Weighted cluster bounds for the t–J–V model on the tetramerized chain at n = 3/4

Spin-½ electrons move on an infinite one-dimensional lattice with sites A, B, C and D in each cell, and the operators c are projected so that no site is doubly occupied. Each cell's bonds, with the far end's cell offset in brackets, are of three types:
  α (in tetramers): A–B, C–D, with t = 1, V = 1, J = 1.5
  β (in tetramers): B–C, with t = 1, V = 1, J = 1.5
  γ (between tetramers): D–A(1), with t = 0.7, V = 0.7, J = 0.73
Each site has two bonds.

  H = Σ_bonds [−t T_ij + V n_i n_j + J(S_i·S_j − (1/4) n_i n_j)],

with T_ij = Σ_σ (c†_iσ c_jσ + h.c.), n_i = n_i↑ + n_i↓ and S_i the spin at i. There are n = 3/4 electrons per site, or 3 per cell, and e is the ground-state energy per site. How well do clusters of 2 to 10 sites bound e from below?

Bounds are rounded outwards (lower ones down, upper ones up). Unless stated otherwise, gaps and percentages come from the printed numbers.

Single bonds. Sharing each site's terms equally among its bonds writes H − μ Σ n_i, with μ = 1, as a sum of two-site operators h.
  α, 2 per cell (1 = A, 2 = B): h = −T_12 + 1.5 S_1·S_2 + 0.625 n_1 n_2 − 0.5(n_1 + n_2). With N = 0 to 2 electrons the lowest levels are 0, −1.5 and −1.5.
  β, 1 per cell (1 = B, 2 = C): the same h as α.
  γ, 1 per cell (1 = D, 2 = A): h = −0.7 T_12 + 0.73 S_1·S_2 + 0.5175 n_1 n_2 − 0.5(n_1 + n_2). The levels are 0, −1.2 and −1.03.
A cell has ⟨Σ n_i⟩ = 3, so e ≥ [2 × (−1.5) − 1.5 − 1.2 + 1 × 3]/4 = −0.6750.

Upper bounds come from trial states. Uncorrelated sites, filled at random, have energy about 0.3364. A Fermi sea with one fixed spin direction on each site (a net spin of 0.12 per site, densities that differ by up to 0.44 on equivalent sites) gives e ≤ −0.1298. Matrix-product states of bond dimension 16, 40 and 100 give e ≤ −0.4339, −0.4349 and −0.4351. A gap is the distance from a lower bound to −0.4351, relative to the energy 0.3364 + 0.4351 = 0.7715 gained over the uncorrelated sites.

Anderson's clusters. Averaging a ground state over the lattice's symmetries keeps its energy and gives equivalent terms equal means. The equivalent sites are A ~ D and B ~ C. So if a cluster operator h has the same total coefficient, for each type of term, as one cell of H − μ Σ n_i, then 4e − 3μ = ⟨h⟩, which is at least the lowest level λ of h over all sectors of particle number and Sᶻ. Each bound has its own best μ, and a cluster's means refer to a mixture of the lowest states of h with the right density. Several clusters (I, II, …) may share h, and then their λ add. In equal sharing, each of them counts once for every symmetric copy that it has per cell. The table gives the lower bound on e when each total is shared equally, and when the shares are optimized. Sites are named by position, so B1 is site B of cell 1.
row | sites | bonds | largest sector | equal weights | optimized | gap | seconds
(a) | A0 B0 C0; C0 D0 A1 | 1α 1β; 1α 1γ | 6 | −0.5975 | −0.5748 | 18% | <0.1
(b) | B0 C0 D0 A1 | 1α 1β 1γ | 12 | −0.6086 | −0.5249 | 12% | <0.1
(c) | A0 B0 C0 D0 A1 | 2α 1β 1γ | 30 | −0.5064 | −0.4844 | 6.4% | 0.1
(d) | B0 C0 D0 A1 B1 C1 | 2α 2β 1γ | 90 | −0.4967 | −0.4859 | 6.6% | 0.1
(e) | A0 B0 C0 D0 A1 B1 C1 | 3α 2β 1γ | 210 | −0.5014 | −0.4574 | 2.9% | 0.4
(f) | A0 B0 C0 D0 A1 B1 C1 D1 | 4α 2β 1γ | 560 | −0.5049 | −0.4573 | 2.9% | 0.6
(g) | A0 B0 C0 D0 A1 B1 C1 D1 A2 | 4α 2β 2γ | 1680 | −0.4707 | −0.4486 | 1.7% | 2
(h) | B0 C0 D0 A1 B1 C1 D1 A2 B2 C2 | 4α 3β 2γ | 4200 | −0.4817 | −0.4478 | 1.6% | 7
With equal weights (b), (e), (f) and (h) each lose to some smaller cluster. Optimized, (e) with 7 sites beats every equal-weight row.

Number the sites as listed, from 1. Row (a) has bonds α 12, β 23 in I and α 12, γ 23 in II. Its optimized weights, at μ = 2.03, round to
  h on I = −1.11 T_12 − T_23 + 2 S_1·S_2 + 1.5 S_2·S_3 + 0.73 n_1 n_2 + 0.625 n_2 n_3 − 1.22 n_1 − 1.66 n_2 − 1.35 n_3.
  h on II = −0.89 T_12 − 0.7 T_23 + S_1·S_2 + 0.73 S_2·S_3 + 0.52 n_1 n_2 + 0.5175 n_2 n_3 − 1.76 n_2 − 1.08 n_3 − 1.05 n_1.
With 0, 1, 2, … electrons the lowest levels are about 0.00, −2.98, −4.650, −4.651 on I; 0.00, −2.60, −3.740, −3.733 on II. The proved minima give e ≥ [−4.6514 − 3.7402 + 2.03 × 3]/4 = −0.5754. A separate certificate, not shown, has less rounded coefficients, and its own minima over all particle numbers give −0.5748.

Row (b) has bonds α 23, β 12, γ 34. Its optimized weights, at μ = 1.32, round to
  h = −2 T_23 − T_12 − 0.7 T_34 + 3 S_2·S_3 + 1.5 S_1·S_2 + 0.73 S_3·S_4 + 1.25 n_2 n_3 + 0.625 n_1 n_2 + 0.5175 n_3 n_4 − 2.25 n_3 − 0.39 n_4 − 0.71 n_1 − 1.93 n_2.
The levels are about 0.00, −4.29, −6.058, −6.059, −5.54. The proved minimum gives e ≥ [−6.0593 + 1.32 × 3]/4 ≥ −0.5249.

Row (c) has bonds α 12 34, β 23, γ 45. Its optimized weights, at μ = 1.19, round to
  h = −0.73 T_12 − 1.27 T_34 − T_23 − 0.7 T_45 + 0.86 S_1·S_2 + 2.14 S_3·S_4 + 1.5 S_2·S_3 + 0.73 S_4·S_5 + 0.54 n_1 n_2 + 0.71 n_3 n_4 + 0.625 n_2 n_3 + 0.5175 n_4 n_5 − 0.5 n_1 − 1.27 n_4 − 0.61 n_5 − 1.2 n_2 − 1.18 n_3.
The levels are about 0.00, −2.94, −4.87, −5.505, −5.508, −4.88. The proved minimum gives e ≥ [−5.5083 + 1.19 × 3]/4 ≥ −0.4846. A separate certificate with less rounded coefficients gives −0.4844.

Row (g) has bonds α 12 34 56 78, β 23 67, γ 45 89. In its certificate, at μ = 1.35, h is the sum over rows of the coefficient times the average of the operators.
operators | equal share | mean at equal shares (uncertified) | optimized coefficient, rounded
T_ij on α bonds, total −2:
  T_12 | 1/4 | 0.29 | −0.18
  T_34 | 1/4 | 0.56 | −0.57
  T_56 | 1/4 | 0.42 | −0.79
  T_78 | 1/4 | 0.61 | −0.46
T_ij on β bonds, total −1:
  T_23 | 1/2 | 0.46 | −0.35
  T_67 | 1/2 | 0.44 | −0.65
T_ij on γ bonds, total −0.7:
  T_45 | 1/2 | 0.46 | −0.56
  T_89 | 1/2 | 0.42 | −0.14
S_i·S_j on α bonds, total 3:
  S_1·S_2 | 1/4 | −0.45 | 0.3
  S_3·S_4 | 1/4 | −0.21 | 0.82
  S_5·S_6 | 1/4 | −0.30 | 1.13
  S_7·S_8 | 1/4 | −0.18 | 0.75
n_i n_j on α bonds, total 1.25:
  n_1 n_2 | 1/4 | 0.69 | 0.12
  n_3 n_4 | 1/4 | 0.38 | 0.37
  n_5 n_6 | 1/4 | 0.52 | 0.5
  n_7 n_8 | 1/4 | 0.35 | 0.26
S_i·S_j on β bonds, total 1.5:
  S_2·S_3 | 1/2 | −0.20 | 0.53
  S_6·S_7 | 1/2 | −0.24 | 0.97
n_i n_j on β bonds, total 0.625:
  n_2 n_3 | 1/2 | 0.49 | 0.205
  n_6 n_7 | 1/2 | 0.49 | 0.42
S_i·S_j on γ bonds, total 0.73:
  S_4·S_5 | 1/2 | −0.15 | 0.58
  S_8·S_9 | 1/2 | −0.30 | 0.15
n_i n_j on γ bonds, total 0.5175:
  n_4 n_5 | 1/2 | 0.42 | 0.4075
  n_8 n_9 | 1/2 | 0.52 | 0.11
n_i on A and D, total −2.7:
  n_1 | 1/5 | 0.89 | −0.1
  n_4 | 1/5 | 0.67 | −0.96
  n_5 | 1/5 | 0.72 | −1.11
  n_8 | 1/5 | 0.65 | −0.4
  n_9 | 1/5 | 0.87 | −0.13
n_i on B and C, total −2.7:
  n_2 | 1/4 | 0.80 | −0.34
  n_3 | 1/4 | 0.69 | −0.62
  n_6 | 1/4 | 0.78 | −1.01
  n_7 | 1/4 | 0.69 | −0.73
The levels are about 0.00, −2.17, −3.72, −4.73, −5.39, −5.70, −5.844, −5.845, −5.76, −5.49. The proved minimum gives e ≥ [−5.8448 + 1.35 × 3]/4 = −0.4487. A separate certificate with less rounded coefficients gives −0.4486. Equal weights let ⟨n_1 n_2⟩ exceed ⟨n_7 n_8⟩ by 0.34, and the optimum brings both to about 0.51.

Reweighting (g) gains 0.0221, or 62% of its gap at equal weights. By the unrounded bounds of separate runs, reweighting only n_i gives 49% of that gain, only S_i·S_j gives 45%, only n_i n_j gives 42% and only T_ij gives 25%. Reweighting all but n_i gives 87%, all but S_i·S_j gives 73%, all but n_i n_j gives 99% and all but T_ij gives 82%.

The gap 0.0135 of (g) splits among the terms of H by the difference of their uncertified means:
term | coefficient per site | mean in the bound | in the best trial state | part of the gap
T_ij on α bonds | −0.5 | 0.45484 | 0.45094 | 0.0020
T_ij on β bonds | −0.25 | 0.46895 | 0.50606 | −0.0093
T_ij on γ bonds | −0.175 | 0.38950 | 0.32140 | 0.0119
S_i·S_j on α bonds | 0.75 | −0.29156 | −0.28943 | 0.0016
n_i n_j on α bonds | 0.3125 | 0.50835 | 0.50868 | 0.0001
S_i·S_j on β bonds | 0.375 | −0.22427 | −0.20617 | 0.0068
n_i n_j on β bonds | 5/32 | 0.48405 | 0.44959 | −0.0054
S_i·S_j on γ bonds | 0.1825 | −0.20182 | −0.19701 | 0.0009
n_i n_j on γ bonds | 207/1600 | 0.53599 | 0.57380 | 0.0049

Result: −0.4478 ≤ e ≤ −0.4351, a gap of 1.6%. The lower bound comes from row (h), by a separate certificate that is not shown. The best mean-field energy found, −0.1298, is too high by 0.3053 to 0.3180.